Frustration among twelve commuting Pauli strings on six qubits

Each site has a spin ½ with Pauli matrices X, Y, Z, and a string is a product of these. Using the relations among its commuting terms, find the lowest eigenvalue E₀ of
  (a) H = −2X₁Z₂ + Z₃Y₄ − 2Z₃X₅ − 2Z₃Y₆ − 2Y₄X₅ − 2Y₄Y₆ − X₅Y₆ − Z₁X₂Z₃ − Y₁Y₂Y₄ + Z₁X₂Y₄ − 2Y₁Y₂Y₆ − 2Z₃Y₄X₅Y₆
  (b) H = −5Y₁Z₂ − 4X₃X₄ − 2X₃Y₅ − 4X₃X₆ + 2X₄Y₅ − 5X₄X₆ + 5Y₅X₆ + 2Z₁X₂X₄ − 5Z₁X₂Y₅ − 3Z₁X₂X₆ − 5X₁Y₂X₆ − 4Y₁Z₂Y₅X₆
  (c) H = −X₁Z₂ − X₃Z₄ + X₃Z₅ + X₃X₆ − Z₄Z₅ − Z₄X₆ − Z₅X₆ + Y₁Y₂Z₄ − Z₁X₂X₆ + Y₁Y₂X₆ − X₁Z₂X₃Z₅ − X₃Z₄Z₅X₆
  (d) H = Y₁X₂ + X₃X₄ − 2X₃X₆ − 2X₄Z₅ − 2X₄X₆ − Z₅X₆ − 3Z₁Z₂X₃ + 2Z₁Z₂X₄ + 3Z₁Z₂Z₅ − Z₁Z₂X₆ − 2X₁Y₂X₆ − 3X₃X₄Z₅X₆

(a) Give each string the sign that H favours: g₁ = X₁Z₂, g₂ = −Z₃Y₄, g₃ = Z₃X₅, g₄ = Z₃Y₆, g₅ = Y₄X₅, g₆ = Y₄Y₆, g₇ = X₅Y₆, g₈ = Z₁X₂Z₃, g₉ = Y₁Y₂Y₄, g₁₀ = −Z₁X₂Y₄, g₁₁ = Y₁Y₂Y₆, g₁₂ = Z₃Y₄X₅Y₆. With the projectors uₖ = (1 − gₖ)/2,
  H = −19 + 4u₁ + 2u₂ + 4u₃ + 4u₄ + 4u₅ + 4u₆ + 2u₇ + 2u₈ + 2u₉ + 2u₁₀ + 4u₁₁ + 4u₁₂.

Where a product is −1, at least one factor is −1. Among the frustrated products are
  g₁g₉g₁₀ = (Z₁X₂Y₄)(−Z₁X₂Y₄) = −1, so u₁ + u₉ + u₁₀ ≥ 1
  g₂g₄g₆ = (−Y₄Y₆)(Y₄Y₆) = −1, so u₂ + u₄ + u₆ ≥ 1
With weights 2 and 2 they add up to 2u₁ + 2u₂ + 2u₄ + 2u₆ + 2u₉ + 2u₁₀ ≥ 4. No coefficient exceeds H's, so E₀ ≥ −19 + 4 = −15.

The strings g₁, g₂, g₃, g₄ and g₈ are independent, so some state has g₁ = g₃ = g₄ = g₈ = 1, g₂ = −1. In it
  g₅ = −g₂g₃ = 1
  g₆ = −g₂g₄ = 1
  g₇ = g₃g₄ = 1
  g₉ = −g₁g₂g₈ = 1
  g₁₀ = g₂g₈ = −1
  g₁₁ = g₁g₄g₈ = 1
  g₁₂ = −g₂g₃g₄ = 1
It pays for g₂ and g₁₀, and has energy −19 + 2 + 2 = −15. The bounds meet, so E₀ = −15.

(b) Let g₁ = Y₁Z₂, g₂ = X₃X₄, g₃ = X₃Y₅, g₄ = X₃X₆, g₅ = −X₄Y₅, g₆ = X₄X₆, g₇ = −Y₅X₆, g₈ = −Z₁X₂X₄, g₉ = Z₁X₂Y₅, g₁₀ = Z₁X₂X₆, g₁₁ = X₁Y₂X₆, g₁₂ = Y₁Z₂Y₅X₆. Then
  H = −46 + 10u₁ + 8u₂ + 4u₃ + 8u₄ + 4u₅ + 10u₆ + 10u₇ + 4u₈ + 10u₉ + 6u₁₀ + 10u₁₁ + 8u₁₂.

Among the frustrated products are
  g₁g₇g₁₂ = (−Y₁Z₂Y₅X₆)(Y₁Z₂Y₅X₆) = −1, so u₁ + u₇ + u₁₂ ≥ 1
  g₁g₁₀g₁₁ = (−X₁Y₂X₆)(X₁Y₂X₆) = −1, so u₁ + u₁₀ + u₁₁ ≥ 1
  g₂g₃g₅ = (X₄Y₅)(−X₄Y₅) = −1, so u₂ + u₃ + u₅ ≥ 1
  g₇g₉g₁₀ = (−Z₁X₂X₆)(Z₁X₂X₆) = −1, so u₇ + u₉ + u₁₀ ≥ 1
  g₉g₁₁g₁₂ = (−Y₁Z₂Y₅X₆)(Y₁Z₂Y₅X₆) = −1, so u₉ + u₁₁ + u₁₂ ≥ 1
With weights 1, 3, 4, 3 and 7 they add up to 4u₁ + 4u₂ + 4u₃ + 4u₅ + 4u₇ + 10u₉ + 6u₁₀ + 10u₁₁ + 8u₁₂ ≥ 18, so E₀ ≥ −46 + 18 = −28.

The strings g₁, g₂, g₃, g₄ and g₈ are independent, so some state has g₁ = g₂ = g₄ = g₈ = 1, g₃ = −1. In it
  g₅ = −g₂g₃ = 1
  g₆ = g₂g₄ = 1
  g₇ = −g₃g₄ = 1
  g₉ = −g₂g₃g₈ = 1
  g₁₀ = −g₂g₄g₈ = −1
  g₁₁ = g₁g₂g₄g₈ = 1
  g₁₂ = g₁g₃g₄ = −1
It pays for g₃, g₁₀ and g₁₂, and has energy −46 + 4 + 6 + 8 = −28. The bounds meet, so E₀ = −28.

(c) Let g₁ = X₁Z₂, g₂ = X₃Z₄, g₃ = −X₃Z₅, g₄ = −X₃X₆, g₅ = Z₄Z₅, g₆ = Z₄X₆, g₇ = Z₅X₆, g₈ = −Y₁Y₂Z₄, g₉ = Z₁X₂X₆, g₁₀ = −Y₁Y₂X₆, g₁₁ = X₁Z₂X₃Z₅, g₁₂ = X₃Z₄Z₅X₆. Then
  H = −12 + 2u₁ + 2u₂ + 2u₃ + 2u₄ + 2u₅ + 2u₆ + 2u₇ + 2u₈ + 2u₉ + 2u₁₀ + 2u₁₁ + 2u₁₂.

Among the frustrated products are
  g₁g₉g₁₀ = (Y₁Y₂X₆)(−Y₁Y₂X₆) = −1, so u₁ + u₉ + u₁₀ ≥ 1
  g₂g₃g₅ = (−Z₄Z₅)(Z₄Z₅) = −1, so u₂ + u₃ + u₅ ≥ 1
  g₂g₄g₆ = (−Z₄X₆)(Z₄X₆) = −1, so u₂ + u₄ + u₆ ≥ 1
  g₃g₆g₁₂ = (−X₃Z₄Z₅X₆)(X₃Z₄Z₅X₆) = −1, so u₃ + u₆ + u₁₂ ≥ 1
  g₄g₅g₁₂ = (−X₃Z₄Z₅X₆)(X₃Z₄Z₅X₆) = −1, so u₄ + u₅ + u₁₂ ≥ 1
With weights 2, 1, 1, 1 and 1 they add up to 2u₁ + 2u₂ + 2u₃ + 2u₄ + 2u₅ + 2u₆ + 2u₉ + 2u₁₀ + 2u₁₂ ≥ 6, so E₀ ≥ −12 + 6 = −6.

The strings g₁, g₂, g₃, g₄ and g₈ are independent, so some state has g₁ = g₂ = g₈ = 1, g₃ = g₄ = −1. In it
  g₅ = −g₂g₃ = 1
  g₆ = −g₂g₄ = 1
  g₇ = g₃g₄ = 1
  g₉ = g₁g₂g₄g₈ = −1
  g₁₀ = −g₂g₄g₈ = 1
  g₁₁ = −g₁g₃ = 1
  g₁₂ = g₂g₃g₄ = 1
It pays for g₃, g₄ and g₉, and has energy −12 + 2 + 2 + 2 = −6. The bounds meet, so E₀ = −6.

(d) Let g₁ = −Y₁X₂, g₂ = −X₃X₄, g₃ = X₃X₆, g₄ = X₄Z₅, g₅ = X₄X₆, g₆ = Z₅X₆, g₇ = Z₁Z₂X₃, g₈ = −Z₁Z₂X₄, g₉ = −Z₁Z₂Z₅, g₁₀ = Z₁Z₂X₆, g₁₁ = X₁Y₂X₆, g₁₂ = X₃X₄Z₅X₆. Then
  H = −23 + 2u₁ + 2u₂ + 4u₃ + 4u₄ + 4u₅ + 2u₆ + 6u₇ + 4u₈ + 6u₉ + 2u₁₀ + 4u₁₁ + 6u₁₂.

Among the frustrated products are
  g₂g₃g₅ = (−X₄X₆)(X₄X₆) = −1, so u₂ + u₃ + u₅ ≥ 1
  g₅g₈g₁₀ = (−Z₁Z₂X₆)(Z₁Z₂X₆) = −1, so u₅ + u₈ + u₁₀ ≥ 1
  g₁g₃g₇g₁₁ = (−Y₁X₂X₃X₆)(Z₁Z₂X₃)(X₁Y₂X₆) = (−X₁Y₂X₆)(X₁Y₂X₆) = −1, so u₁ + u₃ + u₇ + u₁₁ ≥ 1
  g₆g₇g₈g₁₂ = (Z₁Z₂X₃Z₅X₆)(−Z₁Z₂X₄)(X₃X₄Z₅X₆) = (−X₃X₄Z₅X₆)(X₃X₄Z₅X₆) = −1, so u₆ + u₇ + u₈ + u₁₂ ≥ 1
With weights 2, 2, 2 and 2 they add up to 2u₁ + 2u₂ + 4u₃ + 4u₅ + 2u₆ + 4u₇ + 4u₈ + 2u₁₀ + 2u₁₁ + 2u₁₂ ≥ 8, so E₀ ≥ −23 + 8 = −15.

The strings g₁, g₂, g₃, g₄ and g₇ are independent, so some state has g₁ = −1, g₂ = g₃ = g₄ = g₇ = 1. In it
  g₅ = −g₂g₃ = −1
  g₆ = −g₂g₃g₄ = −1
  g₈ = g₂g₇ = 1
  g₉ = g₂g₄g₇ = 1
  g₁₀ = g₃g₇ = 1
  g₁₁ = −g₁g₃g₇ = 1
  g₁₂ = g₃g₄ = 1
It pays for g₁, g₅ and g₆, and has energy −23 + 2 + 4 + 2 = −15. The bounds meet, so E₀ = −15.